Bounds on the magnetization of the t–J model on the sawtooth chain at n = 5/6

Spin-½ electrons move on an infinite one-dimensional lattice with sites A and B in each cell, and the operators c are projected so that no site is doubly occupied. Each cell's bonds, with the far end's cell offset in brackets, are of two types:
  α (base): A–A(1), with t = 1, J = 0.2
  β (teeth): A–B, B–A(1), with t = 0.7, J = 0.1
Coordination numbers are 4 for A, and 2 for B.

  H = Σ_bonds [−t T_ij + J(S_i·S_j − (1/4) n_i n_j)],

with T_ij = Σ_σ (c†_iσ c_jσ + h.c.), n_i = n_i↑ + n_i↓ and S_i the spin at i. There are n = 5/6 electrons per site, or 5/3 per cell. Let m be twice the total Sᶻ per site, and e(m) the lowest energy per site at that m. How large can m be in a ground state, with and without a field term −b m?

Bounds are rounded outwards (lower ones down, upper ones up), the lines' intercepts down and trial values Φ up. Percentages come from the printed numbers, and the percentage of saturation is rounded up.

Lower bounds come from Anderson's argument. In a symmetry-averaged state equivalent terms have equal means, so one cell of H − μ Σ n_i − 2bSᶻ has the same mean as any cluster operator h with the same total coefficient for each type of term. That mean is at least the lowest level of h over all particle numbers. The coefficients are optimized on the sites A0 B0 A1 B1 A2, and then on A0 B0 A1 B1 A2 B2 A3 B3 A4, there with T_ij and S_i·S_j allowed on further pairs, in 4 s a point. Sites are named by position, so B1 is site B of cell 1. Upper bounds are from matrix-product states of bond dimension up to 56. The gap between the two is given relative to the energy 0.4152 that the lowest trial state gains over uncorrelated sites, filled at random. These have energy −0.0347.

At m = 1/6, with sites numbered from 1 as listed, the coefficients on five sites, at μ = 1.71 and b = 0, round to
  h = −(T_13 + T_35)/2 − 0.58(T_12 + T_45)/2 − 0.82(T_23 + T_34)/2 + 0.2(S_1·S_3 + S_3·S_5)/2 − 0.25(S_1·S_2 + S_4·S_5)/2 + 0.45(S_2·S_3 + S_3·S_4)/2 − 0.05(n_1 n_3 + n_3 n_5)/2 + 0.12(n_1 n_2 + n_4 n_5)/2 − 0.17(n_2 n_3 + n_3 n_4)/2 − 0.99(n_1 + n_5)/2 − 0.72 n_3 − 1.71(n_2 + n_4)/2.
With 0, 1, 2, … electrons the lowest levels are about 0.00, −1.76, −2.98, −3.63, −3.835, −3.837. The proved minimum gives e ≥ [−3.8369 + 1.71 × 5/3]/2 ≥ −0.4935. A separate certificate, not shown, has less rounded coefficients, and its own minimum over all particle numbers gives −0.4920.

At m = 13/18, the coefficients on five sites, at μ = 1.67 and b = 0.33, round to
  h = −(T_13 + T_35)/2 − 0.7(T_12 + T_45)/2 − 0.7(T_23 + T_34)/2 + 0.2(S_1·S_3 + S_3·S_5)/2 + 0.2(S_2·S_3 + S_3·S_4)/2 − 0.05(n_1 n_3 + n_3 n_5)/2 + 0.12(n_1 n_2 + n_4 n_5)/2 − 0.17(n_2 n_3 + n_3 n_4)/2 − 0.97(n_1 + n_5)/2 − 0.7 n_3 − 1.67(n_2 + n_4)/2 − 0.27(Sᶻ_1 + Sᶻ_5)/2 − 0.39 Sᶻ_3 − 0.66(Sᶻ_2 + Sᶻ_4)/2.
The levels are about 0.00, −1.87, −3.08, −3.75, −4.000, −4.000. The proved minimum gives e ≥ [−4.0001 + 1.67 × 5/3 + 0.33 × 13/9]/2 ≥ −0.3701. A separate certificate with less rounded coefficients gives −0.3698.

The table's other lower bounds, including all those on 9 sites, come from separate certificates that are not shown. Unless stated otherwise, what follows uses the better lower bound in each row. Full polarization is m = 5/6. Each certificate holds at every m, as a line of slope b below e(m).
m | lower bound, 5 sites | lower bound, 9 sites | upper bound | gap | the better bound's line
0 | −0.4920 | −0.4622 | −0.4498 | 3.0% | −0.4622
1/6 | −0.4920 | −0.4621 | −0.4499 | 2.9% | −0.463 + 0.005m
1/3 | −0.4743 | −0.4399 | −0.4252 | 3.5% | −0.5003 + 0.181m
1/2 | −0.4421 | −0.4053 | −0.3921 | 3.2% | −0.5323 + 0.254m
2/3 | −0.3879 | −0.3576 | −0.3462 | 2.7% | −0.567 + 0.314m
13/18 | −0.3698 | −0.3396 | −0.3291 | 2.5% | −0.5751 + 0.326m
5/6 | −0.3334 | −0.3027 | −0.2936 | 2.2% | –
At full polarization any large enough b will do, so no line is listed.

Without a field, no line may lie above a trial energy at the ground state's m. Here the state with m = 1/6 reaches −0.4499, so m ≤ (−0.4499 + 0.5003)/0.181 ≤ 0.28. That is 34% of saturation at most. By convexity and spin reversal e(0) is the minimum, so full polarization costs at least −0.3027 + 0.4499 = 0.1472 and at most −0.2936 + 0.4622 = 0.1686 per site. To beat the state with m = 1/2, saturation needs b ≥ (−0.3027 + 0.3921)/(1/3) ≥ 0.268.

In a field, m minimizes e − bm. A line a + sm and a trial value Φ of e − bm then require a + (s − b)m ≤ Φ.
  At b = 0.06 the state with m = 1/6 reaches −0.4599, so m ≤ (−0.4599 + 0.5003)/(0.181 − 0.06) ≤ 0.34.
  At b = 0.14 the state with m = 1/6 reaches −0.4732, so m ≥ (−0.4732 + 0.4622)/(0 − 0.14) ≥ 0.07 and m ≤ (−0.4732 + 0.5323)/(0.254 − 0.14) ≤ 0.52.
  At b = 0.2 the state with m = 1/2 reaches −0.4921, so m ≥ (−0.4921 + 0.4622)/(0 − 0.2) ≥ 0.14 and m ≤ (−0.4921 + 0.5670)/(0.314 − 0.2) ≤ 0.66.
  At b = 0.26 the state with m = 1/2 reaches −0.5221, so m ≥ (−0.5221 + 0.5003)/(0.181 − 0.26) ≥ 0.27 and m ≤ (−0.5221 + 0.5751)/(0.326 − 0.26) ≤ 0.81.

Convexity also brackets the field that holds a given m between chords (lower limits under 0.01 are left out):
  m = 1/6: b ≤ (−0.3921 + 0.4621)/(1/3) ≤ 0.21
  m = 1/3: b ≥ (−0.4399 + 0.4499)/(1/6) ≥ 0.06 and b ≤ (−0.3462 + 0.4399)/(1/3) ≤ 0.29
  m = 1/2: b ≥ (−0.4053 + 0.4499)/(1/3) ≥ 0.13 and b ≤ (−0.2936 + 0.4053)/(1/3) ≤ 0.34
  m = 2/3: b ≥ (−0.3576 + 0.3921)/(1/6) ≥ 0.20 and b ≤ (−0.2936 + 0.3576)/(1/6) ≤ 0.39
  m = 13/18: b ≥ (−0.3396 + 0.3921)/(2/9) ≥ 0.23 and b ≤ (−0.2936 + 0.3396)/(1/9) ≤ 0.42